Raising a lower bound a few Pauli strings at a time: one V–N σ bond and one unpaired electron of VN⁻ at 1.60 Å

VN⁻, with its nuclei 1.60 Å apart along z. We keep 3 electrons in 3 atom-centred combinations of ROHF/def2-TZVP orbitals of the doublet, and freeze the other 28. They are 1 = dz²(V→N), 2 = sp(N→V), 3 = s(V).

Let a_p and b_p remove an up and a down electron from orbital p, and E_pq = a_p†a_q + b_p†b_q. Then H = Σ h_pq E_pq + ½ Σ (pq|rs) (E_pq E_rs − δ_qr E_ps) is defined by these rounded integrals, with h_pq = h_qp and (pq|rs) = (qp|rs) = (rs|pq). Any others are set to zero. That can drop small repulsion integrals, apart from their mean field, which we add to h. With that and the rounding, this H is only a model of the active space. Energies are in millihartree.
h11 = −874, h22 = −953, h33 = −487, h12 = −258, h13 = 36, h23 = −36
(11|11) = 728, (11|22) = 404, (11|33) = 283, (22|22) = 775, (22|33) = 192, (33|33) = 245
(12|12) = 15, (13|13) = 15, (23|23) = 3
(11|12) = −4, (11|13) = −46, (11|23) = 14, (22|12) = 47, (22|13) = −30, (22|23) = 27, (33|12) = −4, (33|13) = 5
(13|23) = −4

Number the spin orbitals so that c_p = a_p and c_(p+3) = b_p. The Jordan–Wigner transformation gives each a qubit, with c_j = Z_1⋯Z_(j−1)(X_j + iY_j)/2, so that its occupation is (1 − Z_j)/2. Then H is this sum:
−1014.5 − 81 Z1 − 10.75 Z2 − 50.75 Z3 − 81 Z4 − 10.75 Z5 − 50.75 Z6 − 119.25 Y1Y2 − 119.25 X1X2 − 4.25 Y2Y3 − 4.25 X2X3 − 119.25 Y4Y5 − 119.25 X4X5 − 4.25 Y5Y6 − 4.25 X5X6 + 97.25 Z1Z2 + 67 Z1Z3 + 182 Z1Z4 + 101 Z1Z5 + 70.75 Z1Z6 + 7.5 Y1Y3 + 7.5 X1X3 + 47.25 Z2Z3 + 101 Z2Z4 + 193.75 Z2Z5 + 48 Z2Z6 + 70.75 Z3Z4 + 48 Z3Z5 + 61.25 Z3Z6 + 97.25 Z4Z5 + 67 Z4Z6 + 7.5 Y4Y6 + 7.5 X4X6 + 47.25 Z5Z6 − 7.25 Y1Z2Y3 − 7.25 X1Z2X3 − 7.25 Y4Z5Y6 − 7.25 X4Z5X6 − 3.5 Z1Y2Y3 − 3.5 Z1X2X3 + Z1Y4Y5 + Z1X4X5 − 3.5 Z1Y5Y6 − 3.5 Z1X5X6 + Y1Y2Z4 − 11.75 Y1Y2Z5 + Y1Y2Z6 + X1X2Z4 − 11.75 X1X2Z5 + X1X2Z6 − 11.75 Z2Y4Y5 − 11.75 Z2X4X5 − 6.75 Z2Y5Y6 − 6.75 Z2X5X6 − 3.5 Y2Y3Z4 − 6.75 Y2Y3Z5 − 3.5 X2X3Z4 − 6.75 X2X3Z5 + Z3Y4Y5 + Z3X4X5 − 3.5 Z4Y5Y6 − 3.5 Z4X5X6 + 11.5 Z1Y4Z5Y6 + 11.5 Z1X4Z5X6 + 3.75 Y1Y2Y4Y5 + 3.75 Y1Y2X4X5 + 11.5 Y1Z2Y3Z4 + 7.5 Y1Z2Y3Z5 − 1.25 Y1Z2Y3Z6 + 3.75 X1X2Y4Y5 + 3.75 X1X2X4X5 + 11.5 X1Z2X3Z4 + 7.5 X1Z2X3Z5 − 1.25 X1Z2X3Z6 + 7.5 Z2Y4Z5Y6 + 7.5 Z2X4Z5X6 + 0.75 Y2Y3Y5Y6 + 0.75 Y2Y3X5X6 + 0.75 X2X3Y5Y6 + 0.75 X2X3X5X6 − 1.25 Z3Y4Z5Y6 − 1.25 Z3X4Z5X6 − Y1Z2Y3Y5Y6 − Y1Z2Y3X5X6 − X1Z2X3Y5Y6 − X1Z2X3X5X6 − Y2Y3Y4Z5Y6 − Y2Y3X4Z5X6 − X2X3Y4Z5Y6 − X2X3X4Z5X6 + 3.75 Y1Z2Y3Y4Z5Y6 + 3.75 Y1Z2Y3X4Z5X6 + 3.75 X1Z2X3Y4Z5Y6 + 3.75 X1Z2X3X4Z5X6

E₀ is the lowest energy of this finite-basis H for N↑ = 2 up and N↓ = 1 down electrons. ⟨H⟩ is linear in the moments, the expectation values of Pauli strings. As H is real, we can take the state to be real. Then strings with an odd number of Y's have moment zero, and so do those that change N↑ by an odd number. Minimizing ⟨H⟩ over all values of the moments that meet a chosen set of necessary conditions is a semidefinite program, and gives a lower bound (the moment or sum-of-squares hierarchy, or bootstrap).

The conditions that we impose are:
- Box bounds: every moment is within ±1.
- The square O†O has ⟨O†O⟩ ≥ 0 for every real combination O of the operators in a chosen basis, so that their moment matrix ⟨A†B⟩ is positive semidefinite. The basis can hold 1 and any string that is quadratic in the fermions: a single Z, or X or Y on each of two qubits with Z's between them, times i if it has one Y. The matrix has two blocks: mixed, for those that change N↑ by one, and same-spin, for the others. A moment enters the program when it first appears in H or in a condition, so a larger basis can bring new unknowns. So we test a candidate on the known part of its matrix, leaving out the operators whose products with it are new moments.
- Sum rules: ⟨(2N↑ − 4)P⟩ = ⟨(2N↓ − 2)P⟩ = 0 for every operator P that the basis can hold, where 2N↑ = 3 − Z1 − Z2 − Z3 and 2N↓ = 3 − Z4 − Z5 − Z6.

This H is small enough to diagonalize, so we do that first. To make a trial state, we take the main kets of the exact lowest state, and optimize and round their amplitudes. This trial state, which we don't normalize, gives an upper bound. Its kets give the qubits in order, with Z = 1 on 0 and Z = −1 on 1.
ψ = 50|101010⟩ + 49|011100⟩ + 39|011010⟩ + 31|101100⟩ − 3|110100⟩
Its energy is U ≈ −1765.982. By the gap we mean U minus the lower bound, and by a gain or loss a rise or fall of the lower bound. We also use E₀ to judge our progress and decide when to stop.

We start with these operators in the basis:
Block same-spin: all but iY4X5, Y4Y5, iY4Z5X6, Y4Z5Y6, X4X5, iX4Y5, X4Z5X6, iX4Z5Y6, iY5X6, Y5Y6, X5X6 and iX5Y6
The bound is then −1950.0.

At each step we look for single operators or small groups that would rule out the current minimizer, and shortlist them, mainly by cheap estimates that use ψ. We try each candidate by solving again, and keep the one that raises the bound most per operator. Those that we show or work through are picked afterwards: the winner, and a sample that favours large gains and violations. Choices are made before rounding, and ties or very near ties are broken arbitrarily. Gains, losses and computed bounds follow from the rounded gaps, so a very small gain or loss shows as zero. Moments, matrix entries, weights and other diagnostics are each rounded from unrounded values, so they can disagree in the last digits, or show as zero when small. Numbers are computed in floating point unless they are called proved. Proved bounds are rounded outwards, and the windows between them come from the printed numbers. By the minimizer we mean the optimal moments, taken near their analytic centre if they aren't unique.

The dual solution is a certificate: it writes ⟨H⟩ as the bound plus nonnegative terms, such as weighted squares. A term's slack is its value in ψ, so the slacks add up to the gap and show where the bound, or ψ, falls short. In a tight certificate, an operator's square can therefore have a large weight only if the operator nearly annihilates ψ. A certificate's split into squares isn't unique, so squares that we quote in different places can come from different splits. In tables, O combines the new operators, and perhaps some already in the basis, so that its square has a negative average at the minimizer.

Step 1. The gap is 184.0. We try 22 candidates, and show 7.
Terms with most slack, taking at most one from each block: the square of Z2 + 0.72 Z5 + 0.67 iY1X2 − 0.67 iX1Y2 + … with weight 55 has 22; 8.3(1 + ⟨Z1Y4Y5⟩) has 9; 8.3(1 + ⟨Z1X4X5⟩) has 9.
The off-diagonal moments that lower the minimizer's energy most, relative to ψ, are ⟨Z2Y4Y5⟩ = 1 (−0.10 in ψ; coefficient −11.75 in ⟨H⟩, counting every term with this moment), ⟨Z2X4X5⟩ = 1 (−0.10 in ψ; coefficient −11.75 in ⟨H⟩), ⟨Z1Y4Z5Y6⟩ = −1 (0.00 in ψ; coefficient 11.5 in ⟨H⟩) and ⟨Z1X4Z5X6⟩ = −1 (0.00 in ψ; coefficient 11.5 in ⟨H⟩).
add | O | ⟨O†O⟩ | in ψ | gain
iY4X5 | Z4 − 0.8 iY4X5 − 0.6 | −0.61 | 0.40 | 35.1
Y4Y5 | Y1Y2 + Y4Y5 − 1 | −2.7 | 1.2 | 34.8
Y4Z5Y6 | Y4Z5Y6 − 0.7 Z3 − 0.6 Z5 − 1 | −3.4 | 1.4 | 34.9
Y4Z5Y6, X4Z5X6 | Z3 − Y4Z5Y6 − X4Z5X6 + 1 | −7.7 | 1.8 | 58.7
X4Z5X6 | X4Z5X6 − 0.7 Z3 − 0.6 Z5 − 1 | −3.4 | 1.4 | 34.9
Y5Y6 | Y5Y6 − 0.7 Y1Z2Y3 − 0.7 X1Z2X3 − 0.6 Z2 | −2.1 | 2.3 | 16.3
X1Z2Z3X4, iY2Z3X4, Y2Z3Z4Y5 | X1Z2Z3X4 − iY2Z3X4 − Y2Z3Z4Y5 | −2.7 | 1.2 | 7.0
We keep iY4X5. To see why iY4X5 and Z5 go together, note that iY4X5|011010⟩ = −Z5|011100⟩. These kets have amplitudes 39 and 49 in ψ, so they cancel in iY4X5 + 0.8 Z5. Its square averages to 0.14 in ψ, against 1.0 for iY4X5 alone. The new certificate has iY4X5 in the square of iY4X5 + 0.89 Z5 + 0.35 Z2 − 0.17 Z4 + …, with weight 113, and its cross terms with iY4X5 supply −39 of the coefficient −119.25 of ⟨X4X5⟩ in ⟨H⟩.

Step 2. The gap is 148.9. We try 22 candidates, and show 7.
(a) The minimizer has ⟨Z2Y4Y5⟩ = 1 (−0.10 in ψ; coefficient −11.75 in ⟨H⟩), ⟨Z2⟩ = −0.16 and ⟨Y4Y5⟩ = 0.94. For O = iY2Z3X4 + 0.8 iX2Z3Z4Y5 + 0.7 Y2Z3Z4Y5,
⟨O†O⟩ = 2.13 − 1.6⟨Z2Y4Y5⟩ − 1.4⟨Y4Y5⟩ + 1.12⟨Z2⟩ = 2.13 − 1.60 − 1.32 − 0.18 = −0.97, against 0.90 in ψ.
Adding iY2Z3X4, Y2Z3Z4Y5 and iX2Z3Z4Y5 would constrain ⟨Z2Y4Y5⟩, whose box-bound term has slack 14. They gain 9.6.
(b) The minimizer has ⟨Y4Z5Y6⟩ = 1 (0.00 in ψ; coefficient −7.25 in ⟨H⟩), ⟨Z3Y4Z5Y6⟩ = 1 (0.00 in ψ; coefficient −1.25 in ⟨H⟩) and ⟨Z3⟩ = −0.99. For O = Z3 − Y4Z5Y6 + 1,
⟨O†O⟩ = 3 − 2⟨Z3Y4Z5Y6⟩ + 2⟨Z3⟩ − 2⟨Y4Z5Y6⟩ = 3.00 − 2.00 − 1.98 − 2.00 = −2.98, against 1.0 in ψ.
Adding Y4Z5Y6 would bring in the new moments ⟨Y1Y2Y4Z5Y6⟩ and ⟨X1X2Y4Z5Y6⟩, and constrain ⟨Z1Y4Z5Y6⟩, ⟨Z3Y4Z5Y6⟩, ⟨Y1Z2Y3Y4Z5Y6⟩, ⟨X1Z2X3Y4Z5Y6⟩ and 6 more, whose box-bound terms have slack 6 + 6 + 4 + 4 + 11 = 31. It gains 43.0.
Gains from other candidates: iY4Z5X6 → 13.8; X4Z5X6 → 35.9; X4Z5X6, Y5Y6 and X5X6 → 64.2; Y5Y6 → 30.8; Y2Z3Y4, iY2Z3Z4X5 and X2Z3Z4X5 → 9.6.
We keep Y4Z5Y6.

Step 3. The gap is 105.9. We try 22 candidates, and show 8.
Terms with most slack: 13(1 − ⟨Z2Y4Y5⟩) has 14; 13(1 − ⟨Z2X4X5⟩) has 14.
(a) The minimizer has ⟨Z2X4X5⟩ = 1 (−0.10 in ψ; coefficient −11.75 in ⟨H⟩), ⟨Z2⟩ = −0.17 and ⟨X4X5⟩ = 0.93. For O = iY2Z3Z4X5 + 0.8 iX2Z3Y4 + 0.7 Y2Z3Y4,
⟨O†O⟩ = 2.13 − 1.6⟨Z2X4X5⟩ − 1.4⟨X4X5⟩ + 1.12⟨Z2⟩ = 2.13 − 1.60 − 1.30 − 0.19 = −0.96, against 0.90 in ψ.
Adding Y2Z3Y4, iY2Z3Z4X5 and iX2Z3Y4 would constrain ⟨Z2X4X5⟩, whose box-bound term has slack 14. They gain 9.5.
(b) The minimizer has ⟨Y1Y2Y4Y5⟩ = −1 (0.99 in ψ; coefficient 3.75 in ⟨H⟩), ⟨Y1Y2Z3⟩ = −0.92 and ⟨Z3Y4Y5⟩ = −0.97. For O = Y1Y2 + Z3 + Y4Y5,
⟨O†O⟩ = 3 + 2⟨Y1Y2Z3⟩ + 2⟨Y1Y2Y4Y5⟩ + 2⟨Z3Y4Y5⟩ = 3.00 − 1.84 − 2.00 − 1.94 = −2.78, against 1.2 in ψ.
Adding Y4Y5 would bring in 4 new moments, and constrain ⟨Z2Y4Y5⟩, ⟨Y1Y2Y4Y5⟩ and ⟨X1X2Y4Y5⟩, whose box-bound terms have slack 14 + 7 + 7 = 28. It gains 28.2.
Gains from other candidates: X4X5 → 27.8; X4Z5X6 → 22.6; iX5Y6 → 1.2; iY2Z3X4, Y2Z3Z4Y5 and iX2Z3Z4Y5 → 9.5; iY2Z3X4, X2Z3X4 and iX2Z3Z4Y5 → 9.5; Y2Z3Y4, iX2Z3Y4 and X2Z3Z4X5 → 9.5.
We keep Y4Y5. Note that Y4Y5|011010⟩ = |011100⟩. These kets have amplitudes 39 and 49 in ψ, so they cancel in Y4Y5 − 0.8. Its square averages to 0.14 in ψ, against 1.0 for Y4Y5 alone. The new certificate has Y4Y5 in the square of Z5 + 0.61 iY4X5 − 0.37 Y4Y5 − 0.18 Y1Y2 + 0.83 + …, with weight 29, and its cross terms with Y4Y5 supply all of the coefficient 3.75 of ⟨Y1Y2Y4Y5⟩ in ⟨H⟩.

Step 4. The gap is 77.7. We try 22 candidates, and show 9.
Terms with most slack: 13(1 − ⟨Z2X4X5⟩) has 14; 8.7(1 − ⟨Z3X4Z5X6⟩) has 9; 3.8(1 + ⟨Y1Y2X4X5⟩) has 7.
(a) The minimizer has ⟨Z2X4X5⟩ = 1 (−0.10 in ψ; coefficient −11.75 in ⟨H⟩), ⟨Z2⟩ = −0.12 and ⟨X4X5⟩ = 0.92. For O = Y2Z3Y4 − 0.8 X2Z3Z4X5 + 0.7 iY2Z3Z4X5,
⟨O†O⟩ = 2.13 − 1.6⟨Z2X4X5⟩ − 1.4⟨X4X5⟩ + 1.12⟨Z2⟩ = 2.13 − 1.60 − 1.29 − 0.13 = −0.89, against 0.90 in ψ.
Adding Y2Z3Y4, iY2Z3Z4X5 and X2Z3Z4X5 would constrain ⟨Z2X4X5⟩, whose box-bound term has slack 14. They gain 8.6.
(b) The minimizer has ⟨Y1Y2X4X5⟩ = −1 (0.99 in ψ; coefficient 3.75 in ⟨H⟩), ⟨Y1Y2Z3⟩ = −0.92 and ⟨Z3X4X5⟩ = −0.96. For O = Y1Y2 + Z3 + X4X5,
⟨O†O⟩ = 3 + 2⟨Y1Y2Z3⟩ + 2⟨Y1Y2X4X5⟩ + 2⟨Z3X4X5⟩ = 3.00 − 1.84 − 2.00 − 1.92 = −2.76, against 1.2 in ψ.
Adding X4X5 would bring in 4 new moments, and constrain ⟨Z2X4X5⟩, ⟨Y1Y2X4X5⟩ and ⟨X1X2X4X5⟩, whose box-bound terms have slack 14 + 7 + 7 = 28. It gains 27.3.
Gains from other candidates: iY4Z5X6 → 1.1; X4Z5X6 → 22.5; X5X6 → 10.4; Y1Z2Z3Y4, iY1Z2Z3Z4X5 and iX2Z3Y4 → 6.3; Y1Z2Z3Y4, iY1Z2Z3Z4X5 and X2Z3Z4X5 → 6.3; iX1Z2Z3Y4, X1Z2Z3Z4X5 and iY2Z3Z4X5 → 6.3; X1Z2Z3Z4X5, Y2Z3Y4 and iY2Z3Z4X5 → 6.3.
We keep X4X5. Note that X4X5|101010⟩ = Y4Y5|101010⟩. So this ket of ψ is annihilated by X4X5 − Y4Y5. Its square averages to 0 in ψ, against 1.0 for X4X5 alone. The new certificate has X4X5 in the square of X4X5 + 0.9 iY4X5 − 0.81 Y4Y5 + 0.72 Z5 + …, with weight 36.

Step 5. The gap is 50.4. We try 22 candidates.
Terms with most slack: 8.7(1 − ⟨Z3X4Z5X6⟩) has 9; the square of Z2 + 0.75 Z5 + 0.52 iY4X5 + 0.87 + … with weight 48 has 5; 4.0(1 + ⟨Z1X4Z5X6⟩) has 4.0.
Off the diagonal, the energy is lowered most by ⟨Z1X4Z5X6⟩ = −1 (0.00 in ψ; coefficient 11.5 in ⟨H⟩), ⟨Z2Y5Y6⟩ = 1 (0.00 in ψ; coefficient −6.75 in ⟨H⟩), ⟨Z2X5X6⟩ = 1 (0.00 in ψ; coefficient −6.75 in ⟨H⟩) and ⟨Y1Z2Y3X4Z5X6⟩ = −1 (0.00 in ψ; coefficient 3.75 in ⟨H⟩).
As a check, we then solve for each operator not yet in block same-spin, with these gains: iY4Z5X6 → 1.0; iX4Y5 → 0.5; X4Z5X6 → 22.3; iX4Z5Y6 → 0.4; iY5X6 → 0.4; Y5Y6 → 10.1; X5X6 → 10.4; iX5Y6 → 0.8.
The best of these is also the best of our candidates. We keep X4Z5X6.

Step 6. The gap is 28.07. We try 22 candidates, and show 10.
(a) The minimizer has ⟨Y1Z2Y3Y5Y6⟩ = 1 (0.00 in ψ; coefficient −1 in ⟨H⟩) and ⟨Z6⟩ = 0.99. For O = Y1Z2Z3Z4Z5Y6 − 0.7 iY1Z2Z3Z4Z5X6 + 0.7 X3Z4X5,
⟨O†O⟩ = 1.98 − 1.4⟨Z6⟩ − 1.4⟨Y1Z2Y3Y5Y6⟩ = 1.98 − 1.39 − 1.40 = −0.81, against 0.58 in ψ.
Adding iY1Z2Z3Z4Z5X6, Y1Z2Z3Z4Z5Y6 and X3Z4X5 would constrain ⟨Y1Z2Y3Y5Y6⟩, whose box-bound term has slack 1.0. They gain 0.89.
(b) The minimizer has ⟨X1Z2X3Y5Y6⟩ = 1 (0.00 in ψ; coefficient −1 in ⟨H⟩), ⟨Z2Y5Y6⟩ = 1 (0.00 in ψ; coefficient −6.75 in ⟨H⟩), ⟨Z3Y5Y6⟩ = −1 (0.00 in ψ; coefficient 0 in ⟨H⟩), ⟨X1X3⟩ = −0.10 and ⟨Z2Z3⟩ = 0.07. For O = Y5Y6 − 0.6 X1Z2X3 − 0.6 Z2 + 0.6 Z3,
⟨O†O⟩ = 2.08 − 1.2⟨X1Z2X3Y5Y6⟩ − 1.2⟨Z2Y5Y6⟩ + 1.2⟨Z3Y5Y6⟩ + 0.72⟨X1X3⟩ − 0.72⟨Z2Z3⟩ = 2.08 − 1.20 − 1.20 − 1.20 − 0.07 − 0.05 = −1.64, against 2.0 in ψ.
Adding Y5Y6 would bring in the new moments ⟨Y1Y2Y5Y6⟩ and ⟨X1X2Y5Y6⟩, and constrain ⟨Z3Y5Y6⟩, ⟨Z2Y5Y6⟩, ⟨Y1Z2Y3Y5Y6⟩, ⟨X1Z2X3Y5Y6⟩ and 2 more, whose box-bound terms have slack 3.5 + 3.2 + 1.0 + 1.0 + 1.5 = 10.2. It gains 10.44.
Gains from other candidates: X5X6 → 10.38; iX5Y6 → 0.40; iY1Z2Z3Z4X5, iY3Z4X5 and iX3Z4Z5Y6 → 0.86; Y1Z2Z3Z4Y5, Y3Z4Y5 and X3Z4Z5X6 → 0.86; Y1Z2Z3Z4Y5, X3Z4Z5X6 and iX3Z4Z5Y6 → 0.89; iY1Z2Z3Z4Z5X6, Y1Z2Z3Z4Z5Y6 and iX3Z4Y5 → 0.89; X1Z2Z3Z4X5, iY3Z4Z5X6 and Y3Z4Z5Y6 → 0.89; X1Z2Z3Z4X5, Y3Z4Z5Y6 and X3Z4X5 → 0.86.
We keep Y5Y6.

Step 7. The gap is 17.63. We try 22 candidates, and show 9.
(a) The minimizer has ⟨Z3X5X6⟩ = −1 (0.00 in ψ; coefficient 0 in ⟨H⟩) and ⟨Z6⟩ = 0.99. For O = iY3Z4Z5X6 − 0.7 Y3Z4Z5Y6 − 0.7 iX3Z4Y5,
⟨O†O⟩ = 1.98 − 1.4⟨Z6⟩ + 1.4⟨Z3X5X6⟩ = 1.98 − 1.39 − 1.40 = −0.81, against 0.58 in ψ.
Adding iY3Z4Z5X6, Y3Z4Z5Y6 and iX3Z4Y5 would constrain ⟨Z3X5X6⟩, whose box-bound term has slack 3.5. They gain 3.05.
(b) The minimizer has ⟨X1Z2X3X5X6⟩ = 1 (0.00 in ψ; coefficient −1 in ⟨H⟩), ⟨Z2X5X6⟩ = 1 (0.00 in ψ; coefficient −6.75 in ⟨H⟩), ⟨X1X3⟩ = −0.10 and ⟨Z2Z3⟩ = 0.07. For O = X5X6 − 0.6 X1Z2X3 − 0.6 Z2 + 0.6 Z3,
⟨O†O⟩ = 2.08 − 1.2⟨X1Z2X3X5X6⟩ − 1.2⟨Z2X5X6⟩ + 1.2⟨Z3X5X6⟩ + 0.72⟨X1X3⟩ − 0.72⟨Z2Z3⟩ = 2.08 − 1.20 − 1.20 − 1.20 − 0.07 − 0.05 = −1.64, against 2.0 in ψ.
Adding X5X6 would bring in the new moments ⟨Y1Y2X5X6⟩ and ⟨X1X2X5X6⟩, and constrain ⟨Z3X5X6⟩, ⟨Z2X5X6⟩, ⟨Y1Z2Y3X5X6⟩, ⟨X1Z2X3X5X6⟩ and 2 more, whose box-bound terms have slack 3.5 + 3.2 + 1.0 + 1.0 + 1.5 = 10.2. It gains 10.43.
Gains from other candidates: iY4Z5X6 → 0.56; iX5Y6 → 0.46; iY2Z3Z4Z5X6, Y2Z3Z4Z5Y6 and iX3Z4Y5 → 0.66; X2Z3Z4Z5X6, iX2Z3Z4Z5Y6 and Y3Z4Y5 → 0.66; Y3Z4Y5, iY3Z4Z5X6 and X3Z4Z5X6 → 2.48; Y3Z4Y5, Y3Z4Z5Y6 and X3Z4Z5X6 → 2.98; Y3Z4Y5, iX3Z4Y5 and X3Z4Z5X6 → 2.48.
We keep X5X6.

If a square averages to −v at the minimizer, forcing it up to zero should raise the bound by about kv²/2, where k is its stiffness. A new operator often gains more than that, since it allows other squares too. One extra solve gives the stiffness of every square: 1/k = gᵀ(∇²Φ)⁻¹g, where g is the gradient of that average with respect to the independent moments, and Φ = −μ Σ log det is the interior-point solver's barrier, summed over the blocks and scalar inequalities, at the central path's point with μ = gap/200. These estimates can be a poor guide, so we leave them out at steps where box bounds account for much of the gap.

Step 8. The gap is 7.20. We try 5 candidates.
The minimizer has ⟨Y5Y6⟩ = 0.09 (0.00 in ψ; coefficient −4.25 in ⟨H⟩), ⟨Z6⟩ = 0.99, ⟨Z3Z6⟩ = −0.99 and ⟨Z3Y5Y6⟩ = 0.01. For O = iY5X6 − Y5Y6 + Z6 + 0.9 Z3,
⟨O†O⟩ = 3.81 − 2⟨Z6⟩ − 2⟨Y5Y6⟩ − 1.8⟨Z3Y5Y6⟩ + 1.8⟨Z3Z6⟩ = 3.810 − 1.980 − 0.180 − 0.018 − 1.782 = −0.150, against 0.014 in ψ.
Adding iY5X6 would bring in 6 new moments, and give the enlarged matrix the lowest eigenvalue −0.085, whose eigenvector's square has stiffness 130, which suggests a gain of 0.47. It gains 0.39.
Gains from other candidates: iY4Z5X6 → 0.24; iX4Y5 → 0.10; iX4Z5Y6 → 0.38; iX5Y6 → 0.28.
We keep iY5X6. Note that iY5X6|101010⟩ = Y5Y6|101010⟩. So this ket of ψ is annihilated by iY5X6 − Y5Y6. Its square averages to 0 in ψ, against 1.0 for iY5X6 alone. The new certificate has iY5X6 in the square of iY5X6 − 0.97 Y5Y6 − 0.28 Z4 + 0.12 X4X5 + …, with weight 15, and its cross terms with iY5X6 supply −3.4 of the coefficient −7.25 of ⟨X4Z5X6⟩ in ⟨H⟩.

Step 9. The gap is 6.81. We try 4 candidates.
Off the diagonal, the energy is lowered most by ⟨Y1Y2Y4Y5⟩ = 0.69 (0.99 in ψ; coefficient 3.75 in ⟨H⟩), ⟨X1X2Y4Y5⟩ = 0.69 (0.99 in ψ; coefficient 3.75 in ⟨H⟩) and ⟨Y1Y2X4X5⟩ = 0.70 (0.99 in ψ; coefficient 3.75 in ⟨H⟩).
Gains from some candidates: iY4Z5X6 → 0.20; iX4Y5 → 0.04; iX4Z5Y6 → 0.03; iX5Y6 → 0.14.
A larger group can help where its members can't. So when progress is slow, we may also add many of a block's operators at once, and repeatedly drop those that the certificate needs least. Of the groups along the way that are small enough for one step (never over 14) and keep over 15% of the gain that the pruning starts with, we take the one that gains most per operator. Blocks that lack fewer than four operators are left out. A dash means that the operators added gain too little to be worth pruning, or that pruning left no such group.
block | missing operators | gain from all | group left by pruning | its gain | per operator
same-spin | 4 | 0.26 | – | – | –
mixed | 36 | 5.45 | iY1Z2Z3X4, X1Z2Z3X4, iY2Z3X4, iY2Z3Z4X5, X2Z3X4, iX2Z3Y4, iX2Z3Z4Y5 | 4.72 | 0.67
We keep iY1Z2Z3X4, X1Z2Z3X4, iY2Z3X4, iY2Z3Z4X5, X2Z3X4, iX2Z3Y4 and iX2Z3Z4Y5.

With 15 operators added, the bound is −1768.071 and the gap is 2.089. We stop here to keep the program small.

Gains from completing one block: same-spin → 0.627; mixed → 0.726.
Putting every allowed operator into the basis would leave a gap of 1.363.

To see which of the first 8 choices still matter, we take each out of the final basis in turn:
operators | gain when added | loss if removed now
iY4X5 | 35.1 | 6.77
Y4Z5Y6 | 43.0 | 22.33
Y4Y5 | 28.2 | 9.86
X4X5 | 27.3 | 21.55
X4Z5X6 | 22.3 | 22.92
Y5Y6 | 10.44 | 10.17
X5X6 | 10.43 | 10.34
iY5X6 | 0.39 | 0.698

A cheaper search takes the candidate with the highest score per operator at each step, without trying the others. Let −v be the lowest eigenvalue that the candidate's block would have at the minimizer, and s the average in ψ of that eigenvector's square. From the same start, each score picks up to 15 operators, and stops sooner if it finds no candidate that fits. These are its picks, and the gap after each:
By the violation v: Y4Z5Y6 → 149.1; X4X5 → 105.8; Y4Y5 → 77.2; X5X6 → 66.9; X4Z5X6 → 44.8; Y5Y6 → 34.3; iY4X5 → 7.20; iY5X6 → 6.81; iX5Y6 → 6.67; iX4Z5Y6 → 6.60; iY4Z5X6 → 6.55; iX4Y5 → 6.55.
By the relative violation v/(v + s): Y4Z5Y6 → 149.1; X5X6 → 129.2; Y4Y5 → 95.1; X4X5 → 66.9; iX4Y5 → 39.8; X4Z5X6 → 17.63; Y5Y6 → 7.20; iX5Y6 → 6.81; iY5X6 → 6.67; iY4Z5X6 → 6.60; iX4Z5Y6 → 6.55; iY4X5 → 6.55.
By their product v²/(v + s): Y4Z5Y6 → 149.1; X5X6 → 129.2; X4X5 → 95.1; Y4Y5 → 66.9; X4Z5X6 and Y5Y6 → 34.3; iY4X5 → 7.20; iY5X6 → 6.81; iX5Y6 → 6.67; iX4Z5Y6 → 6.60; iY4Z5X6 → 6.55; iX4Y5 → 6.55.
The search above, which also added many operators at once and pruned them, left 2.089 after 15 operators.

The sum-of-squares certificate for the conditions that we chose, rounded to rational numbers and verified in exact arithmetic, proves E₀ ≥ −1768.072. These are some of its main squares:
weight | operator | slack
328 | Y1Z2Y3 + iY1Z2X3 + 0.96 iX1Z2Y3 − 0.96 X1Z2X3 + … | 0.02
322 | Y2Y3 + iY2X3 + 0.99 iX2Y3 − 0.99 X2X3 + … | 0.001
89 | Z1 − 0.58 iY1X2 + 0.57 Z4 + 0.36 Z2 + … | 0.55
77 | Z5 + 0.72 Z2 + 0.71 iY4X5 + 0.44 iY1X2 + … | 0.81
68 | X2Z3X4 − 0.68 iX2Z3Z4Y5 − 0.62 iY2Z3X4 + 0.56 X1Z2Z3X4 + … | 0.06
29 | iY4X5 − 0.79 Z4 − 0.77 iY1X2 + 0.74 X4X5 + … | 0.11
Note that Y1Z2Y3|101010⟩ = −iY1Z2X3|101010⟩. So this ket of ψ is annihilated by Y1Z2Y3 + iY1Z2X3. Its square averages to 0.005 in ψ, against 1.0 for Y1Z2Y3 alone.

With the trial state, we have proved −1768.072 ≤ E₀ ≤ −1765.982, a window of 2.090. Our earlier diagonalization gave E₀ ≈ −1767.345, so the lower bound is off by 0.727 and the upper by 1.363.